Local energies of the spin-(½, 3/2) Ising chain with a field along x

Each cell n ∈ ℤ has spins aₙ and bₙ of lengths ½ and 3/2 (ħ = 1), and

H = Σₙ [−aᶻₙbᶻₙ − bᶻₙaᶻₙ₊₁ − aˣₙ − bˣₙ].

Bound the ground-state energy per cell, e, by Barta's inequality with Jastrow functions.

Bounds are rounded outwards (lower ones down, upper ones and ⟨H⟩ up), but a fraction's decimal after ≈ is rounded to the nearest. Gaps come from the printed bounds.

No off-diagonal element in the z basis is positive. The ground state is then nonnegative, so for any ψ > 0, e is an average of the local energy Hψ/ψ per cell over configurations, and at least its minimum. For spins of length s and z component m, put ψ = φ Π √binomial(2s, s + m). A step from m to m ± 1 then contributes s ∓ m in place of a square root. A pattern lists the sites in the order a₁, b₁, a₂, … and repeats. Single and double arrows are m = ±½ and ±3/2.

For φ = 1 the local energy is −3.5 on ↑⇑, −2.5 on ↑↑, −1.5 on ↑↓, −0.5 on ↑⇓ and −3 on ↑⇑↑↑, and a search of all patterns finds nothing lower than −3.5.

For φ = Πₙ u^((bᶻₙ)²), lowering aᶻₙ multiplies φ by 1; lowering bᶻₙ, by u^(−2bᶻₙ + 1) (with the values before the move).

pattern | local energy | at u = 4/3
↑⇑ | −2 − 1.5u⁻² | −2.8438
↑↑ | −2 − 0.5u² | −2.8889
↑↓ | −1 − 0.5u² | −1.8889
↑⇓ | 1 − 1.5u⁻² | 0.1563
↑⇑↑↑ | −2 − 0.75u⁻² − 0.25u² | −2.8663

Each piece of the local energy depends on at most two consecutive spins, so a configuration is a path through overlapping words, and the lowest is a cycle. The table shows a few, including the lowest from a search of them all, the pattern ↑↑, so e ≥ −26/9 ≈ −2.8889.

For φ = Πₙ u^(2 (aᶻₙbᶻₙ + bᶻₙaᶻₙ₊₁)) v^((bᶻₙ)²), lowering aᶻₙ multiplies φ by u^(−2bᶻₙ₋₁ − 2bᶻₙ); lowering bᶻₙ, by u^(−2aᶻₙ − 2aᶻₙ₊₁) v^(−2bᶻₙ + 1).

pattern | local energy | at u = 5/4, v = 10/9
↑⇑ | −1.5 − 0.5u⁻⁶ − 1.5u⁻²v⁻² | −2.4087
↑↑ | −0.5 − 1.5u⁻² − 0.5u²v² | −2.42451
↑↓ | 0.5 − 0.5u⁻²v² − 1.5u² | −2.2388
↑⇓ | 1.5 − 1.5u²v⁻² − 0.5u⁶ | −2.3058
↑⇑↑↑ | −1 − 0.5(u⁻⁴ + u⁻²) − 0.75u⁻²v⁻² − 0.25u²v² | −2.3959

With words of three spins, the search finds no cycle below the pattern ↑↑, so e ≥ −2.4246.

A matrix-product state of bond dimension 32 gives e ≤ −2.259. Each row below optimizes one factor for every product of z components of its type and of even degree. Distances count places in the order above. The factors printed above were simplified, so a row of the same type can do better. A gap is the distance to −2.259 as a fraction of |e| ≈ 2.259.

products | factors | e ≥ | gap | some lowest patterns | ⟨H⟩ in ψ | time
one site | 1 | −2.867 | 27% | ↑⇑, ↑↑, ↓↓ | −1.866 | 0.01 s
pairs, distance ≤ 1 | 3 | −2.410 | 6.7% | ↑⇑, ↑↑, ↓⇑ | −2.217 | 0.02 s
pairs, distance ≤ 2 | 5 | −2.368 | 4.8% | ↓⇑, ↑⇑↑↑, ↑⇑↓⇑↑↑ | −2.231 | 0.02 s
pairs, distance ≤ 3 | 7 | −2.362 | 4.6% | ↑⇑↑↑, ↑⇑↓⇑, ↑⇑↑↓↓⇓↑⇑↑⇓↓↓ | −2.234 | 0.04 s
pairs, distance ≤ 4 | 9 | −2.332 | 3.2% | ↑⇑↑↑, ↑⇑↑⇑↑↑, ↑⇑↑↑↑↑ | not computed | 0.4 s
degree ≤ 4, distance ≤ 2 | 13 | −2.308 | 2.2% | ↑⇑, ↑↑, ↑⇑↑↑ | −2.242 | 0.3 s
degree ≤ 4, distance ≤ 3 | 25 | −2.295 | 1.6% | ↑⇑, ↑↑, ↓⇑ | −2.247 | 2 s

So local energies and that state give −2.295 ≤ e ≤ −2.259. The lower bound comes from the optimized factors of the row “degree ≤ 4, distance ≤ 3”, by a separate certificate that is not printed. For comparison, locally translation-invariant density matrices on five spins give e ≥ −2.279 (0.3 s), a gap of 0.020, which is 1.8 times narrower than the 0.036 of local energies. Altogether, with those density matrices, −2.279 ≤ e ≤ −2.259.